Si–H stretches of 1,1,1,2-tetrafluorodisilane with 3 quanta

In 1,1,1,2-tetrafluorodisilane (SMILES F[SiH2][Si](F)(F)F), take 2 Si–H bonds that share their Si atom, and no other motion. With Δrᵢ a bond's extension and Morse parameters a = 1.47 Å⁻¹, let xᵢ = aᵢΔrᵢ ∈ ℝ, pᵢ = −i∂/∂xᵢ and yᵢ = 1 − exp(−xᵢ). Masses, angles and B3LYP/def2-SVP force constants, rounded, give in cm⁻¹

H = 37.4(p₁² + p₂²) − 0.93p₁p₂ + 34100(y₁² + y₂²) + 510y₁y₂.

With eigenvalues E₀ ≤ E₁ ≤ … counted by multiplicity, enclose the cluster E₆ to E₉, in which the bonds share 3 quanta. All claims are about this model, not about experiment.

Bounds, including derived ones and the highest Ritz value, are rounded outwards (lower ones down, upper ones up), and the fraction paid for each cross term is rounded up. Percentages come from the printed numbers.

Uncoupled, the Morse levels are 2258.619(v + ½) − 37.4(v + ½)². In products of those states the cluster's diagonal energies are 8568.0 for |30⟩, |03⟩; 8718.7 for |21⟩, |12⟩. Moving one quantum gives elements such as ⟨30|H|21⟩ = −8.7 and ⟨21|H|12⟩ = −10.1; for harmonic bonds 1 and 2 with a single quantum it would be −0.465·30.20 + 255/30.20 = −5.6, where 30.20 is √(34100/37.4). The eigenvalues of this block are the usual local-mode estimate, and are not bounds.

To count levels, pay for each cross term out of its two squares (2|ab| ≤ a² + b²). That leaves 0.987 of the pᵢ² terms and 0.992 of the yᵢ² terms, so H is at least a sum of Morse oscillators with levels 2234.896(v + ½) − 36.9138(v + ½)². It gives E₆ ≥ 8478.1, which is 88.8 too low. But it has just 10 states with at most 3 quanta, and the lowest of the others, |04⟩, proves E₁₀ ≥ 10417.7.

That is 1688 above the highest Ritz value in those 10 products, 8729.42, so Temple's inequality, with that Ritz vector's variance, gives E₉ ≥ 8727.82. For the other levels it would divide by spacings inside the cluster. Lehmann's method needs only the outer gap: if (H − λ)(H − 10417.7) is negative on a j-dimensional space, then E_(10−j) > λ. The table gives the distance between Lehmann's and Ritz's bounds before rounding (but with their floating-point margins), for three levels and for the widest in the cluster, which is also given relative to the cluster's spread of 162.

quanta in the basis | functions | E₀ | E₆ | E₉ | widest | widest/spread | time
≤ 3 | 10 | 0.00024 | 0.99 | 1.6 | 1.6 | 0.99% | 20 ms
≤ 5 | 21 | 1.4×10⁻⁶ | 0.12 | 0.11 | 0.25 | 0.15% | 20 ms
≤ 7 | 36 | 6.7×10⁻⁸ | 0.0017 | 0.0012 | 0.0025 | 0.0015% | 30 ms
≤ 9 | 55 | 6.8×10⁻⁸ | 3.4×10⁻⁵ | 2.5×10⁻⁵ | 3.5×10⁻⁵ | 2.2×10⁻⁵% | 40 ms

The best enclosures are 2239.94837 ≤ E₀ ≤ 2239.94838 and the following. The last column is the Ritz state's weight on products with all quanta in one bond, uncertified.

level | enclosure | block's eigenvalue | which is | weight
E₆ | [8566.93523, 8566.93527] | 8567.369 | too high | 1.00
E₇ | [8567.08905, 8567.08909] | 8567.523 | too high | 1.00
E₈ | [8708.72228, 8708.72232] | 8709.161 | too high | 0.004
E₉ | [8728.78278, 8728.78282] | 8729.204 | too high | 0.003

The same calculation encloses the lower clusters. The lowest 2 levels of a cluster span [10.640, 10.641] with 1 quantum, [1.7483, 1.7484] with 2 and [0.15378, 0.15386] with 3. So for these Si–H bonds the span provably shrinks from 1 to 3 quanta.

Gaps and ratios use the printed bounds unless stated. Intermediate decimals and uncertified values are each rounded from full precision.